Shooting with a truncated series for a quadratic-plus-sextic potential in three dimensions

(a) A particle in three dimensions has H = −∇² + V with V = r⁶/5 + r²/4 (ħ²/2m = 1). E₀ is its lowest energy with angular momentum ℓ = 1. Enclose E₀ with a few terms of a Taylor series.
(b) As in (a), with ℓ = 2.
(c) As in (a), with ℓ = 3.

(a) Writing ψ = rYf(r), with Y a spherical harmonic, makes f a radial function in 5 dimensions, with ∇²f = f″ + 4f′/r and weight r⁴.

Solve (H − E)Pφ = 0 by a series P = Σcₙrⁿ with c₀ = 1, and cut it off, leaving (H − E)Pφ = Rφ. If P > 0 and R ≥ 0, Barta's inequality gives E₀ ≥ E. If R ≤ 0 up to a first zero of P, then Pφ cut off there is a trial state, and E₀ ≤ E.

With E = 5 and φ = e^(−r²), n(n + 3)cₙ = (4n − 3)cₙ₋₂ − (15/4)cₙ₋₄ + (1/5)cₙ₋₈. So c₂ = 5/10 = 1/2 and c₄ = (13/2 − 15/4)/28 = 11/112. Stopping there,
  P = 11r⁴/112 + r²/2 + 1 > 0
  R = 11r¹⁰/560 + r⁸/10 − 377r⁶/2240 + 3r⁴/16 = r⁴(r² − 1)²(11r²/560 + 39/280) + 29r⁶/320 + 27r⁴/560 ≥ 0
so E₀ ≥ 5.

With E = 13/2 and φ = e^(−r²), n(n + 3)cₙ = (4n − 9/2)cₙ₋₂ − (15/4)cₙ₋₄ + (1/5)cₙ₋₈. So c₂ = (7/2)/10 = 7/20, c₄ = (161/40 − 15/4)/28 = 11/1120 and c₆ = (429/2240 − 21/16)/54 = −93/4480. Stopping there,
  P(3) = 1 + 63/20 + 891/1120 − 67797/4480 < 0
  −R = 93r¹²/22400 − 11r¹⁰/5600 − 13247r⁸/89600 + 3653r⁶/8960 = (93/22400)r⁸(r² − 4)² + (1/32)r⁶(r² − 7/2)² + 401r⁸/89600 + 223r⁶/8960 ≥ 0 up to r = 3
so E₀ ≤ 13/2 = 6.5.

So 5.00 ≤ E₀ ≤ 6.50, a gap of 25% of the height above the bottom of the well. Numerically (uncertified) E₀ ≈ 6.035. On the same scale the lower bound misses it by 17%, and the upper by 7.7%.

(b) Writing ψ = r²Yf(r), with Y a spherical harmonic, makes f a radial function in 7 dimensions, with ∇²f = f″ + 6f′/r and weight r⁶.

With E = 17/2 and φ = e^(−5r²/4), n(n + 5)cₙ = (5n − 1)cₙ₋₂ − 6cₙ₋₄ + (1/5)cₙ₋₈. So c₂ = 9/14 and c₄ = (171/14 − 6)/36 = 29/168. Stopping there,
  P = 29r⁴/168 + 9r²/14 + 1 > 0
  R = 29r¹⁰/840 + 9r⁸/70 − 117r⁶/140 + 193r⁴/168 = r⁴(r² − 2)²(29r²/840 + 4/15) + 13r⁶/140 + 23r⁴/280 ≥ 0
so E₀ ≥ 17/2 = 8.5.

With E = 11 and φ = e^(−5r²/4), n(n + 5)cₙ = (5n − 7/2)cₙ₋₂ − 6cₙ₋₄ + (1/5)cₙ₋₈. So c₂ = (13/2)/14 = 13/28, c₄ = (429/56 − 6)/36 = 31/672 and c₆ = (1643/1344 − 39/14)/66 = −191/8064. Stopping there,
  P(3) = 1 + 117/28 + 837/224 − 15471/896 < 0
  −R = 191r¹²/40320 − 31r¹⁰/3360 − 1579r⁸/6720 + 75907r⁶/80640 = r⁶(r² − 5)²(191r²/40320 + 5837/161280) + r¹⁰/512 + 229r⁸/26880 + 1963r⁶/53760 ≥ 0 up to r = 3
so E₀ ≤ 11.

So 8.50 ≤ E₀ ≤ 11.00, a gap of 27% of the height above the bottom of the well. Numerically (uncertified) E₀ ≈ 9.394. On the same scale the lower bound misses it by 9.5%, and the upper by 17%.

(c) Writing ψ = r³Yf(r), with Y a spherical harmonic, makes f a radial function in 9 dimensions, with ∇²f = f″ + 8f′/r and weight r⁸.

With E = 12 and φ = e^(−5r²/4), n(n + 7)cₙ = (5n + 1/2)cₙ₋₂ − 6cₙ₋₄ + (1/5)cₙ₋₈. So c₂ = (21/2)/18 = 7/12 and c₄ = (287/24 − 6)/44 = 13/96. Stopping there,
  P = 13r⁴/96 + 7r²/12 + 1 > 0
  R = 13r¹⁰/480 + 7r⁸/60 − 49r⁶/80 + 121r⁴/192 = (13/480)r⁶(r² − 2)² + (9/40)r⁴(r² − 173/108)² + 2741r⁴/51840 ≥ 0
so E₀ ≥ 12.

With E = 15 and φ = e^(−5r²/4), n(n + 7)cₙ = (5n − 5/2)cₙ₋₂ − 6cₙ₋₄ + (1/5)cₙ₋₈. So c₂ = (15/2)/18 = 5/12, c₄ = (175/24 − 6)/44 = 31/1056 and c₆ = (155/192 − 5/2)/78 = −25/1152. Stopping there,
  P(3) = 1 + 15/4 + 837/352 − 2025/128 < 0
  −R = 5r¹²/1152 − 31r¹⁰/5280 − 41r⁸/192 + 33367r⁶/42240 = (5/1152)r⁸(r² − 5)² + (1189/31680)r⁶(r² − 9/2)² + 997r⁸/63360 + 79r⁶/2640 ≥ 0 up to r = 3
so E₀ ≤ 15.

So 12.0 ≤ E₀ ≤ 15.0, a gap of 23% of the height above the bottom of the well. Numerically (uncertified) E₀ ≈ 13.18. On the same scale the lower bound misses it by 9.0%, and the upper by 14%.